Sturmian bounds for LiH₅⁷⁺ as an uneven chain

Nuclei 1–6, of charges 3, 1, 1, 1, 1, 1, are fixed on the z axis at 0, 0.6, 1.2, 2.1, 2.7 and 3.6. An electron in ℝ³, at distances r₁, …, r₆ from them, has H = −½Δ − 3/r₁ − 1/r₂ − … − 1/r₆ in atomic units. We enclose its ground energy E.

Bounds are rounded outwards (lower ones down, upper ones up), and the ratios Mv/v up for E's lower bound and down for its upper one. Gaps and percentages of −E come from the printed bounds.

The point group is C∞v, and no two sites are equivalent. The table gives the distances Rᵢⱼ, the potential of the other charges Zⱼ, and ⟨H⟩ (rounded up) in each nucleus's own 1s orbital. Distances, overlaps and matrices are shown rounded, but used unrounded.
site | to 1 | to 2 | to 3 | to 4 | to 5 | to 6 | Σ Zⱼ/Rᵢⱼ | 1s energy
1 | 0 | 0.6 | 1.2 | 2.1 | 2.7 | 3.6 | 3.62 | −7.99
2 | 0.6 | 0 | 0.6 | 1.5 | 2.1 | 3 | 8.14 | −5.32
3 | 1.2 | 0.6 | 0 | 0.9 | 1.5 | 2.4 | 6.36 | −5.11
4 | 2.1 | 1.5 | 0.9 | 0 | 0.6 | 1.5 | 5.54 | −4.65
5 | 2.7 | 2.1 | 1.5 | 0.6 | 0 | 0.9 | 5.03 | −4.25
6 | 3.6 | 3 | 2.4 | 1.5 | 0.9 | 0 | 3.36 | −3.41
Site 1 gives E ≤ −7.99, and merging all 8 units of charge gives E ≥ −32.

In the inner product of −½Δ + k²/2, k/rᵢ = Σₙ Pᵢₙ/n, where Pᵢₙ projects on the n² Sturmians of shell n about site i (hydrogen orbitals, all with exponent k). So H ≥ −k²/2 exactly when K = Σ ZᵢPᵢₙ/n is at most k (Birman–Schwinger). Past shell N, replacing 1/n by 1/(N+1) raises K and gives a lower bound on E, while replacing it by 0 gives an upper bound. As Σₙ Pᵢₙ = 1, either leaves a finite matrix.

For N = 1, K ≤ 4 + ½Σ ZᵢPᵢ₁, and that sum's nonzero eigenvalues are those of Mᵢⱼ = S(Rᵢⱼ)Zⱼ, with the overlap S(R) = (1+kR)e^(−kR). For a positive v, the top one lies between the least and greatest (Mv)ᵢ/vᵢ (Collatz–Wielandt). At k = 5.6, S(0.6) = 0.151, S(0.9) = 0.039, S(1.2) = 0.0093, S(1.5) = 0.0021 and the rest are under 0.0005. Here are M and a v:
M | 1 | 2 | 3 | 4 | 5 | 6 | v | Mv/v
1 | 3 | 0.151 | 0.009 | <0.001 | <0.001 | <0.001 | 1 | 3.161
2 | 0.454 | 1 | 0.151 | 0.002 | <0.001 | <0.001 | 1 | 1.608
3 | 0.028 | 0.151 | 1 | 0.039 | 0.002 | <0.001 | 1 | 1.221
4 | <0.001 | 0.002 | 0.039 | 1 | 0.151 | 0.002 | 1 | 1.196
5 | <0.001 | <0.001 | 0.002 | 0.151 | 1 | 0.039 | 1 | 1.193
6 | <0.001 | <0.001 | <0.001 | 0.002 | 0.039 | 1 | 1 | 1.042
So K ≤ 4 + 3.161/2 ≤ 5.6, and E ≥ −15.68.
For the upper bound, K ≥ Σ ZᵢPᵢ₁. At k = 3.2, S(0.6) = 0.428, S(0.9) = 0.218, S(1.2) = 0.104, S(1.5) = 0.048, S(2.1) = 0.0093, S(2.4) = 0.0040, S(2.7) = 0.0017, S(3) = 0.00072 and the rest are under 0.0005. Here are M and a v:
M | 1 | 2 | 3 | 4 | 5 | 6 | v | Mv/v
1 | 3 | 0.428 | 0.104 | 0.009 | 0.002 | <0.001 | 2 | 3.214
2 | 1.284 | 1 | 0.428 | 0.048 | 0.009 | 0.001 | 1 | 3.568
3 | 0.312 | 0.428 | 1 | 0.218 | 0.048 | 0.004 | 0 | –
4 | 0.028 | 0.048 | 0.218 | 1 | 0.428 | 0.048 | 0 | –
5 | 0.005 | 0.009 | 0.048 | 0.428 | 1 | 0.218 | 0 | –
6 | <0.001 | 0.001 | 0.004 | 0.048 | 0.218 | 1 | 0 | –
So K reaches 3.214 ≥ 3.2, and E ≤ −5.12.

More shells, with k tuned, give these bounds in interval arithmetic. Only functions invariant under C∞v are needed, as the ground state is positive.
N | functions | tail 8/(N+1) | lower | upper | gap/(−E) | time
1 | 6 | 4 | −15.3 | −5.3 | 121% | 30 ms
2 | 18 | 8/3 | −11.4 | −6.3 | 62% | 20 ms
3 | 36 | 2 | −9.95 | −6.83 | 38% | 20 ms
4 | 60 | 8/5 | −9.26 | −7.14 | 26% | 20 ms
6 | 126 | 8/7 | −8.66 | −7.62 | 13% | 40 ms
8 | 216 | 8/9 | −8.45 | −7.92 | 6.4% | 60 ms
12 | 468 | 8/13 | −8.33 | −8.15 | 2.2% | 0.2 s
16 | 816 | 8/17 | −8.290 | −8.212 | 0.95% | 0.5 s
20 | 1260 | 8/21 | −8.277 | −8.234 | 0.52% | 1.4 s
From N = 12 to 20 the gap falls like N^−2.8. The upper bound passes site 1's −7.99 by N = 12. An uncertified Ritz calculation in 303 Gaussians gives −8.260.

A cut only misprices the weight beyond it. Here, uncertified, are the N = 20 trial state's weights ⟨Pᵢₙ⟩ in percent, the Gaussians' ⟨1/rᵢ⟩ = −∂E/∂Zᵢ, and the same derivative of the N = 2 lower bound.
site | n=1 | 2 | 3 | 4 | 5 | 6 | 7 | 8 | 9 | 10 | n>10 | ⟨1/rᵢ⟩ | at N=2
1 | 84.6 | 12.6 | 2.2 | 0.4 | 0.1 | 0.1 | <0.1 | <0.1 | <0.1 | <0.1 | <0.1 | 2.91 | 4.40
2 | 33.3 | 39.9 | 15.4 | 3.9 | 2.2 | 1.4 | 0.9 | 0.5 | 0.4 | 0.3 | 1.8 | 1.89 | 2.05
3 | 4.5 | 16.4 | 30.1 | 22.1 | 8.6 | 5.3 | 2.9 | 2.1 | 1.4 | 1.0 | 5.6 | 1.00 | 1.52
4 | 0.1 | 0.8 | 4.2 | 12.9 | 21.8 | 19.1 | 10.3 | 7.2 | 4.7 | 3.5 | 15.4 | 0.526 | 1.48
5 | <0.1 | 0.1 | 0.5 | 2.6 | 8.5 | 16.9 | 18.9 | 12.4 | 8.0 | 6.2 | 25.9 | 0.399 | 1.48
6 | <0.1 | <0.1 | <0.1 | 0.1 | 0.6 | 2.6 | 7.6 | 14.0 | 15.9 | 11.4 | 47.8 | 0.293 | 1.48
So ⟨−½Δ⟩ ≈ −8.260 + 3×2.91 + 1.89 + 1.00 + 0.526 + 0.399 + 0.293 ≈ 4.6. Cutting only some sites from 16 shells to 2 drops the lower bound from −8.290 to −9.087 for {6} (9.7% of −E), −8.990 for {5} (8.5%), −8.873 for {4} (7.1%), −8.553 for {3} (3.2%), −8.361 for {2} (0.86%) and −8.299 for {1} (0.11%).

Changing the charge of {2}, at N = 16:
charge | E
0.25 | [−6.955, −6.869]
0.5 | [−7.384, −7.300]
0.75 | [−7.828, −7.747]
1 | [−8.290, −8.212]
1.25 | [−8.771, −8.696]
1.5 | [−9.274, −9.202]
E is concave in it, with slope −⟨1/r₂⟩. So the chords from 1 to 0.25 and 1.5 prove 1.6 ≤ ⟨1/r₂⟩ ≤ 2.13.